Bosons with pair hopping on the cross-linked ladder at filling 1

Each site of the infinite cross-linked ladder (two legs, with both diagonals in every square) holds any number of bosons, n = b†b. A site has 2 leg bonds, 1 rung bond and 2 diagonal bonds.
H = −Σ_leg K_ij − ½ Σ_rung K_ij − 3 Σ_diagonal K_ij + Σ u_i, with K_ij = b_i†b_j + (2/3)b_i†²b_j² + h.c. and u = 15n(n − 1).
Bound e, the lowest energy per site at mean density ⟨n⟩ = 1.

Bounds and percentage ranges are rounded outwards (lower ends down, upper ends up). Gaps and other percentages come from the printed numbers.

Anderson's bound writes H as a sum of overlapping cluster Hamiltonians h, each at least its lowest level. Single bonds need no chemical potential here. Each h conserves N = Σ n, so small N can be diagonalized (levels at or near the minimum are rounded down, to certified floors). For the tail of large N, h is bounded by a sum of one-site floors, since K_ij ≤ κ_i + κ_j with κ = (1/3)n + (2/3)n².
A leg bond has h = −K₁₂ + (2/17)(u₁ + u₂). On |1, 1⟩, |2, 0⟩ (symmetrized) it is [0, −2; −2, 112/51]. For N = 0…2 the lowest levels are 0, −1, −1.1836. For whole n the floor is (56/51)n² − (107/51)n ≥ n − 2 on each end, so h ≥ N − 4, which is at least −1 from N = 3 on.
A rung bond has 1/2 times the h of a leg bond.
A diagonal bond has 3 times the h of a leg bond.
So e ≥ −1.1836 + 1/2 × (−0.5918) − 3.5508 ≥ −5.031.

Trial states bound e from above. The best Gutzwiller product of one-site states that was found has probabilities P(0), P(1), … ≈ 0.191, 0.640, 0.147, 0.020, 0.002, <0.001, … with |⟨b⟩| = 0.89. From its unrounded amplitudes, on-site energy 6.4823 and hopping −8.5579 give e ≤ −2.075. Products of clusters of 2 sites, holding 1/2 of the diagonal bonds, give −2.224. Matrix-product states of bond dimension 2, 4, 8 and 12 give −2.372, −2.545, −2.611 and −2.620.

In the table, a cluster's bonds first have equal weights within a class, each with its share of its ends. Then each u, n and bond gets its own weight. The chemical potential is optimized for every entry. Sectors up to the listed N (lower for a row's smaller clusters) are certified one by one, on symmetric states, which hold the lowest level by Perron–Frobenius. A star is all the bonds at one site. A double star is a bond and every bond that touches it. A star's rim is the bonds among its tips. 'With all neighbours' adds every adjacent site, and all bonds among them. A 4-clique is four mutually bonded sites, and also counts as two triangles on one bond. An asterisk means that the tail's floor is reached, so a higher N could do better. Gaps from the reweighted bounds to −2.620 are relative to T = 8.23, the size of the hopping energy in the matrix-product state.
clusters | sites | N ≤ | states in the largest sector | e ≥ (equal) | e ≥ (reweighted) | gap | seconds
bonds | 2, 2, 2 | 24 | 13 | −5.031 | −5.031 | 29% | 0.3
triangles | 3 | 12 | 91 | −4.174 | −4.067* | 18% | 0.6
4-cliques | 4 | 8 | 45 | −3.762 | −3.762 | 14% | 0.07
two triangles on one bond | 4, 4, 4 | 8 | 95 | −3.718 | −3.609 | 12% | 0.6
stars | 6 | 23 | 29484 | −3.228 | −3.162 | 6.6% | 25
stars with their rims | 6 | 13 | 2184 | −3.187 | −3.153 | 6.5% | 1
double stars | 8, 6, 8 | 14 | 58200 | −3.704* | −3.151* | 6.5% | 48
triangles with all neighbours | 8 | 17 | 86526 | −2.991 | −2.929 | 3.8% | 49
bonds with all neighbours | 8, 6 | 17 | 86526 | −3.070 | −2.930 | 3.8% | 46

Once averaged over the lattice's symmetries, a state has the same ⟨n⟩, ⟨u⟩ and ⟨K⟩ throughout each class, and reweighting exploits that. The optimum of the equally weighted triangles with all neighbours has these uncertified averages:
part | averages | its best share of the class's u or K
α: 4 sites of degree 5 | ⟨n⟩ = 1.00, ⟨u⟩ = 5.38 | 0.81
β: 4 sites of degree 3 | ⟨n⟩ = 1.00, ⟨u⟩ = 4.91 | 0.19
2 rung bonds α–α | ⟨K⟩ = 1.81 | 1.00
2 diagonal bonds α–α | ⟨K⟩ = 1.94 | 0.48
4 leg bonds α–β | ⟨K⟩ = 1.81 | 0.40
2 leg bonds α–α | ⟨K⟩ = 1.78 | 0.60
4 diagonal bonds α–β | ⟨K⟩ = 2.01 | 0.52
2 rung bonds β–β | ⟨K⟩ = 1.80 | <0.01
After reweighting, ⟨u⟩ = 5.38 on sites, ⟨K⟩ = 1.82 to 1.91 on rung bonds, ⟨K⟩ = 2.00 on diagonal bonds and ⟨K⟩ = 1.84 on leg bonds. Leaving the weights of n, of u or of the bonds unoptimized gives −2.960, −2.985 or −2.984. With all weights free, also making equivalent sites agree on every P(n) up to n = 4 adds nothing visible. At the reweighted optimum (−2.929) the 8-site cluster has N = 8, and P(n) ≈ 0.165, 0.685, 0.137, 0.013, <0.001, … on a site of degree 5, against 0.170, 0.676, 0.139, 0.014, 0.001, <0.001, … in the matrix-product state. Thus −2.929 ≤ e ≤ −2.620, and the Gutzwiller bound is too high by 6.6% to 11% of T.

With the hopping scaled by s, using reweighted stars with their rims:
s | e ≥ | Gutzwiller e ≤ | its largest |⟨b⟩|
1/4 | −0.100 | 0.000 | 0
1/2 | −0.495 | 0.000 | 0
3/4 | −1.434 | −0.367 | 0.69
5/4 | −5.494 | −4.492 | 0.95
As e is concave in s, the true hopping energy at s = 1 is at least (−5.494 + 2.62)/0.25 = −11.496 and at most (−2.62 + 1.434)/0.25 = −4.744.